Six protons and six neutrons in the 0g9/2 shell with a quadrupole force: bounds on the lowest I = 14, T = 0 level

Six protons and six neutrons occupy one j = 9/2 orbit, a finite basis of 20 states. In MeV,
H = −n₀ − 0.88 n₁ − 0.65 n₂ − 0.35 n₃ − 0.02 n₄ + 0.29 n₅ + 0.48 n₆ + 0.48 n₇ + 0.18 n₈ − 0.55 n₉,
where n_J counts the pairs of angular momentum J = 0, …, 9 (isospin 1 for even J, 0 for odd). The pair energies are those of a pure quadrupole–quadrupole attraction, rounded. Bound E, the lowest of the 32 levels with total spin I = 14 and isospin T = 0.

Bounds are rounded outwards (lower ones down, upper ones up), and the certificate's collected terms down. Gaps and percentages come from the printed numbers.

⟨H⟩ depends only on the mean n_J ≥ 0, so minimizing it under any conditions that every state obeys bounds E from below. There are 12·11/2 = 66 pairs, so E ≥ 66·(−1) = −66. Written as a sum over pairs, T² fixes Y = n₀ + n₂ + n₄ + n₆ + n₈ at T(T + 1)/2 + 3·12·10/8 = 45. Likewise I² fixes X = 2 n₁ + 6 n₂ + 12 n₃ + 20 n₄ + 30 n₅ + 42 n₆ + 56 n₇ + 72 n₈ + 90 n₉ at I(I + 1) + 12·10·j(j + 1) = 210 + 2970 = 3180. These sum rules give −35.41, at n₀ = 325/12, n₈ = 215/12 and n₉ = 21.

The square of the rank-k multipole operator (k = 2, …, 9) can't be negative. Recoupled into pairs, it is G_k = 12 + 2 Σ R_k(J) n_J ≥ 0, with R_k(J) = −10(−1)^J{9/2 9/2 J; 9/2 9/2 k} (a 6j symbol). The isovector one (k ≥ 1) is G′_k = 36 + 2 (Σ_(J even) − 3 Σ_(J odd)) R_k(J) n_J ≥ 0. The eight holes form pairs too. In a channel of w = 2J + 1 (singlet) or 3(2J + 1) (triplet) states, reordering the operators counts h_J = n_J + w(1 − 2·12/20) ≥ 0 of them, so n₀ ≥ 3/5, n₁ ≥ 3/5, n₂ ≥ 3, n₃ ≥ 7/5, n₄ ≥ 27/5, n₅ ≥ 11/5, n₆ ≥ 39/5, n₇ ≥ 3, n₈ ≥ 51/5 and n₉ ≥ 19/5. The SO(5) quasi-spin Casimir gives n₀ = [(12 − v)(14 − v)/4 + t(t + 1)]/10 at seniority v and reduced isospin t. State counting allows (v, t) = (4, 0), (6, 1) and (8, 0), with n₀ = 2, 7/5 and 3/5, so n₀ ≤ 2.

Of these 28 inequalities the minimum violates 17. Each step imposes the violated one that raises the bound most. Only the closest runners-up are named, and bounds come from the unrounded minima.
1. G₉ = 12 − (92378 n₀ − 75582 n₁ + 50388 n₂ − 27132 n₃ + 11628 n₄ − 3876 n₅ + 969 n₆ − 171 n₇ + 19 n₈ − n₉)/46189 is −42.2 there. Imposing G₉ ≥ 0 gives E ≥ −23.92, at n₀ ≈ 14.45, n₁ ≈ 10.34, n₈ ≈ 30.55 and n₉ ≈ 10.66. In its place, G₃ (which was −47) would give −24.68, G′₃ (which was −73) would give −24.71 and G′₁ (which was −105) would give −27.20.
2. G′₂ = 36 + (66 n₀ − 174 n₁ + 43 n₂ − 69 n₃ + n₄ + 57 n₅ − 32 n₆ + 96 n₇ − 12 n₈ − 108 n₉)/33 is −35.6 there. Imposing G′₂ ≥ 0 gives E ≥ −16.96, at n₁ ≈ 5.72, n₂ ≈ 19.59, n₇ ≈ 4.51, n₈ ≈ 25.41 and n₉ ≈ 10.77. In its place, G′₉ (which was −44) would give −18.48, G₃ (which was −56) would give −18.84 and n₆ ≥ 39/5 would give −19.47.
3. Imposing n₆ ≥ 39/5 gives E ≥ −11.40, at n₁ ≈ 4.36, n₂ ≈ 17.40, n₆ = 39/5, n₇ ≈ 5.43, n₈ ≈ 19.80 and n₉ ≈ 11.22. In its place, G₃ (which was −31) would give −12.06.
4. G₃ = 12 − (6006 n₀ + 4550 n₁ + 2093 n₂ − 555 n₃ − 2429 n₄ − 2709 n₅ − 1120 n₆ + 1568 n₇ + 2940 n₈ − 1764 n₉)/3003 is −19 there. Imposing G₃ ≥ 0 gives E ≥ −8.35, at n₁ ≈ 2.46, n₂ ≈ 12.35, n₄ ≈ 9.53, n₆ = 39/5, n₇ ≈ 5.56, n₈ ≈ 15.32 and n₉ ≈ 12.98. In its place, n₄ ≥ 27/5 would give −9.67.
5. G′₁ = 36 − (198 n₀ − 570 n₁ + 174 n₂ − 450 n₃ + 118 n₄ − 234 n₅ + 30 n₆ + 78 n₇ − 90 n₈ + 486 n₉)/99 is −39.4 there. Imposing G′₁ ≥ 0 gives E ≥ −7.77, at n₁ ≈ 0.770, n₂ ≈ 13.27, n₃ ≈ 3.14, n₄ ≈ 3.66, n₅ ≈ 5.62, n₆ = 39/5, n₈ ≈ 20.26 and n₉ ≈ 11.48. In its place, n₃ ≥ 7/5 would give −8.12.
6. G′₃ = 36 − (6006 n₀ − 13650 n₁ + 2093 n₂ + 1665 n₃ − 2429 n₄ + 8127 n₅ − 1120 n₆ − 4704 n₇ + 2940 n₈ + 5292 n₉)/3003 is −20.9 there. Imposing G′₃ ≥ 0 gives E ≥ −5.78, at n₂ ≈ 10.65, n₃ ≈ 6.21, n₄ ≈ 7.00, n₅ ≈ 0.683, n₆ = 39/5, n₇ ≈ 3.65, n₈ ≈ 19.56 and n₉ ≈ 10.46. In its place, n₇ ≥ 3 would give −6.19.
7. Imposing n₀ ≥ 3/5 gives E ≥ −5.69, at n₀ = 3/5, n₂ ≈ 9.59, n₃ ≈ 6.19, n₄ ≈ 7.50, n₅ ≈ 0.700, n₆ = 39/5, n₇ ≈ 3.66, n₈ ≈ 19.50 and n₉ ≈ 10.45. In its place, G₆ (which was −2.9) would give −5.76.
8. G₄ = 12 + (2574 n₀ + 1534 n₁ + 39 n₂ − 1041 n₃ − 1051 n₄ − 51 n₅ + 984 n₆ + 664 n₇ − 1116 n₈ + 324 n₉)/1287 is −4.10 there. Imposing G₄ ≥ 0 gives E ≥ −5.67, at n₀ = 3/5, n₁ ≈ 1.60, n₂ ≈ 9.59, n₃ ≈ 2.74, n₄ ≈ 7.50, n₅ ≈ 3.41, n₆ = 39/5, n₇ ≈ 2.65, n₈ ≈ 19.50 and n₉ ≈ 10.60. In its place, n₅ ≥ 11/5 would give −5.68.
9. Imposing n₇ ≥ 3 gives E ≥ −5.53, at n₀ ≈ 1.59, n₁ ≈ 1.08, n₂ ≈ 7.85, n₃ ≈ 3.84, n₄ ≈ 8.34, n₅ ≈ 2.55, n₆ = 39/5, n₇ = 3, n₈ ≈ 19.42 and n₉ ≈ 10.53.
Now all 28 hold, and G₉ and n₀ ≥ 3/5 are no longer tight. For a certificate, subtract the conditions with rounded multipliers, collect terms, and give all 66 pairs the lowest coefficient:
H ≥ H − 0.1191 G′₂ − 0.2184 h₆ − 0.3605 G₃ − 0.1367 G′₁ − 0.04305 G′₃ − 0.1042 G₄ − 0.4085 h₇ − 0.4733 (Y − 45) − 0.0132 (X − 3180)
≥ 49.8685 − 0.8394 n₀ − 0.8392 n₁ − 0.8394 n₂ − 0.8393 n₃ − 0.8393 n₄ − 0.8394 n₅ − 0.8394 n₆ − 0.8395 n₇ − 0.8393 n₈ − 0.8393 n₉
≥ 49.8685 − 66·0.8395 ≥ −5.54. The unrounded certificate, which isn't printed, proves the stronger −5.53.
Leaving out one group at a time, the linear program falls to −8.44 without the G′_k, to −7.47 without the odd-rank G_k, to −6.43 without the hole pairs and to −5.68 without the even-rank G_k, and can spare seniority.

Trial states in this sector bound E from above. The best I = 14, T = 0 vector in 298 determinants (30 ms), with n_J ≈ 1.24, 1.29, 6.09, 2.55, 8.66, 3.35, 11.13, 4.73, 17.88, 9.07, gives E ≤ −0.58. (A state of greatest G₂ does as well, to two decimals.) The best vector's excess of 4.96 MeV over −5.54 comes from the certificate's terms (multiplier times value in the unrounded state), led by 0.3605·3.33 for G₃ (24%), 0.1191·7.13 for G′₂ (17%), 0.2184·3.33 for h₆ (15%), 0.4085·1.73 for h₇ (14%) and 0.1367·4.03 for G′₁ (11%).

For O of the form a†a†a† (T1) or a†a†a (T2), the three-body terms of O†O + OO† ≥ 0 cancel, which leaves 49 matrix conditions on the n_J, of size ≤ 10. Step 9 violates 22, above all T2 at rank 5/2 and isospin 1/2. That one implies 19 n₀ + 25 n₁ + 8 n₂ − 13 n₃ + 10 n₄ − 8 n₅ + 26 n₆ + 111 n₇ − 33 n₈ − 28 n₉ ≥ 0, where step 9 has −267, and this cut alone gives −4.06. With all 49, a minimum (uncertified) has n_J ≈ 1.01, 1.42, 7.07, 2.59, 8.13, 3.24, 10.45, 4.50, 18.33, 9.25.
conditions | E ≥ | gap | time
sum rules | −35.41 | 1001% | <1 ms
linear program | −5.53 | 142% | 4 ms
+ T1 | −4.27 | 106% | 30 ms
+ T2 | −1.61 | 30% | 60 ms
Gaps to the upper bound are shares of the 3.48 MeV of binding below 2.90, the mean energy of all T = 0 states. So −1.61 ≤ E ≤ −0.58 MeV, with the lower bound from the T2 row, whose own certificate isn't printed.

Nearby spins have these numbers of levels, two lower bounds and upper bound.
I | levels | linear program | + T1, T2 | E ≤
10 | 61 | −6.73 | −3.06 | −1.87
11 | 45 | −6.48 | −2.74 | −0.80
12 | 48 | −6.21 | −2.39 | −1.24
13 | 33 | −5.90 | −2.01 | −0.45
14 | 32 | −5.53 | −1.61 | −0.58
15 | 21 | −5.13 | −1.17 | 0.53
16 | 20 | −4.71 | −0.70 | 0.18
17 | 11 | −4.26 | −0.21 | 1.69
A further trial vector, of unrestricted spin, puts the lowest T = 0 level at or below −4.16. Run on all 24 possible spins, listed or not, the linear program leaves I ≤ 17 for it, the least bound among the rest being −3.79 at I = 18. Adding T1 and T2 leaves I ≤ 5, the least bound among the rest being −4.05 at I = 6.